A lower bound from overlapping impurity models for a 12-site piece of the triangular lattice in the attractive Hubbard model

The sites, with one orbital each, lie on a triangular grid:

 1   2   3   4
   5       6
 7   8   9  10
  11      12

The 18 nearest-neighbour bonds are 1–2–3–4, 7–8–9–10, 1–5, 2–5, 3–6, 4–6, 5–7, 5–8, 6–9, 6–10, 7–11, 8–11, 9–12 and 10–12. The Hamiltonian is H = −t Σ hᵢⱼ + U Σ nᵢ↑nᵢ↓, where hᵢⱼ = Σσ (c†ᵢσ cⱼσ + h.c.) hops along a bond. Here t = 1 and U = −2, so energies are in units of t.

We bound E₀, the lowest energy of this finite lattice model with 11 electrons, by writing H as small impurity models plus free electrons.

Bounds are rounded outwards (lower ones down, upper ones up, after a tiny safety margin that can shift even round values). Gaps and their percentages come from the printed numbers.

The one-electron levels are −3.203, −2.586, −1.985, −1.219, 0.268, 0.473, 0.570, 0.717, 1.372, 1.648, 1.730 and 2.214, so 11 free electrons leave an open shell, with one in the orbital at 0.473. The best determinant found gives −22.286 and a Lanczos vector of spin 1/2 over 731,808 determinants gives E₀ ≤ −22.842. The difference, 0.556, serves as the correlation energy.

Let P be the spin-summed density matrix of free electrons at a temperature τ. For τ = 0.7, the best of seven tried for single sites, the chemical potential is 0.05 and the occupations, each rounded from its full value, are 1.98, 1.95, 1.90, 1.72, 0.84, 0.71, 0.64, 0.56, 0.26, 0.18, 0.17 and 0.09. In P, site i is tied to just one other orbital, its bath fᵢ ∝ Σ Pᵢⱼcⱼ over j ≠ i. Since −2n↑n↓ = −(n − 1)² − (n − 1), we take from H, for each site, the two-orbital piece −(nᵢ − 1)² − vΣσ(c†ᵢσfᵢσ + h.c.) + a(nᵢ − 1) + b(Σσ f†ᵢσfᵢσ − 1), with fᵢ normalized. What remains has no interaction, and the lowest energies of all the parts add up to a lower bound, although the fᵢ overlap. A piece's lowest energy is taken over all electron numbers. Below, fᵢ is row i of 100P, rounded and without its smallest entries, for the first of the equivalent sites; v, a and b are tuned; and the slack is the piece's mean in the symmetry-averaged trial state less its bound.

sites | fᵢ ∝ | v | a | b | energy ≥ | slack
1, 4 | 47c₂ + 44c₅ − 8c₁₁ − 6c₇ − 5c₈ − 4c₄ − 3c₃ − 3c₆ − 2c₉ + 2c₁₀ | 0.44 | −0.24 | −0.28 | −1.5201 | 0.129
2, 3 | 47c₁ + 42c₃ + 40c₅ − 6c₁₁ − 5c₇ − 5c₈ − 5c₉ − 3c₄ − 2c₆ − 2c₁₀ + 2c₁₂ | 0.54 | −0.32 | −0.37 | −1.6927 | 0.117
5, 6 | 44c₁ + 40c₂ + 37c₇ + 34c₈ − 5c₆ − 5c₁₁ − 3c₄ − 2c₃ − 2c₁₀ − 2c₁₂ | 0.53 | −0.29 | −0.39 | −1.6825 | 0.122
7, 10 | 44c₁₁ + 42c₈ + 37c₅ − 6c₁ − 5c₂ − 5c₉ − 3c₁₂ − 2c₃ + 2c₄ − 2c₆ − 2c₁₀ | 0.48 | −0.2 | −0.32 | −1.6001 | 0.127
8, 9 | 42c₇ + 40c₁₁ + 37c₉ + 34c₅ − 5c₁ − 5c₂ − 5c₃ − 5c₁₀ − 2c₄ − 2c₁₂ | 0.53 | −0.29 | −0.38 | −1.6806 | 0.145
11, 12 | 44c₇ + 40c₈ − 8c₁ − 6c₂ − 5c₅ − 3c₁₀ − 3c₁₂ + 2c₃ − 2c₆ − 2c₉ | 0.42 | −0.24 | −0.24 | −1.4801 | 0.112

The 12 pieces add up to at least −19.3122. H's one-body matrix less theirs has eigenvalues e = −0.7852, −0.1944, 0.2394, 0.4343, 0.4759, 0.4860, 0.5002, 0.5584, 1.0038, 1.2598, 1.3364 and 1.8055, and the remainder is Σ e(n − 1) over those orbitals, plus (U/2)(11 − 12) = 1. With 11 electrons Σ e(n − 1) is at least −6.295, so E₀ ≥ 1 − 6.295 − 19.3122 = −24.6072. The 12 pieces' slacks add up to 1.504, which is 85% of the 1.7652 between this and the upper bound.

With P unrounded, τ sets how far the baths reach. A piece can also be a bond with its baths (orthogonalized to it and each other), any one-body terms and tuned shares of U. Each bound is found and verified in about 0.1 s for sites and 1.1 s for bonds, and gaps are shares of the correlation energy.

τ | neighbours' share of Σ Pᵢⱼ², i ≠ j | E₀ ≥ from 12 sites | gap | E₀ ≥ from 18 bonds | gap
0.1 | 87% | −25.237 | 431% | −24.013 | 211%
0.2 | 92% | −24.941 | 378% | −23.959 | 201%
0.3 | 94% | −24.771 | 347% | −23.928 | 195%
0.5 | 96% | −24.592 | 315% | −23.893 | 189%
0.7 | 98% | −24.575 | 312% | −23.883 | 187%
1 | 99% | −24.593 | 315% | −23.903 | 191%
2 | 99.9% | −24.701 | 334% | −23.980 | 205%

At τ = 0.7, the 28 connected triples with their baths (up to six orbitals, 61 s) give E₀ ≥ −23.501, a gap of 119%. Without baths, the bounds and gaps are −27.977 (924%) for sites, −26.791 (710%) for bonds, −25.453 (470%) for triples and −24.557 (308%) for connected sets of four. At best, −23.501 ≤ E₀ ≤ −22.842. At other U, the best of those temperatures give:

U | best determinant | E₀ ≤ | τ | E₀ ≥ from sites | gap | τ | E₀ ≥ from bonds | gap
−0.5 | −18.2428 | −18.2919 | 0.1 | −18.7608 | 955% | 0.1 | −18.5259 | 477%
−1 | −19.521 | −19.712 | 0.3 | −20.697 | 516% | 0.1 | −20.227 | 270%
−4 | −28.410 | −30.099 | 2 | −33.037 | 174% | 1 | −31.868 | 105%
−8 | −45.210 | −47.155 | 2 | −51.744 | 236% | 2 | −50.151 | 154%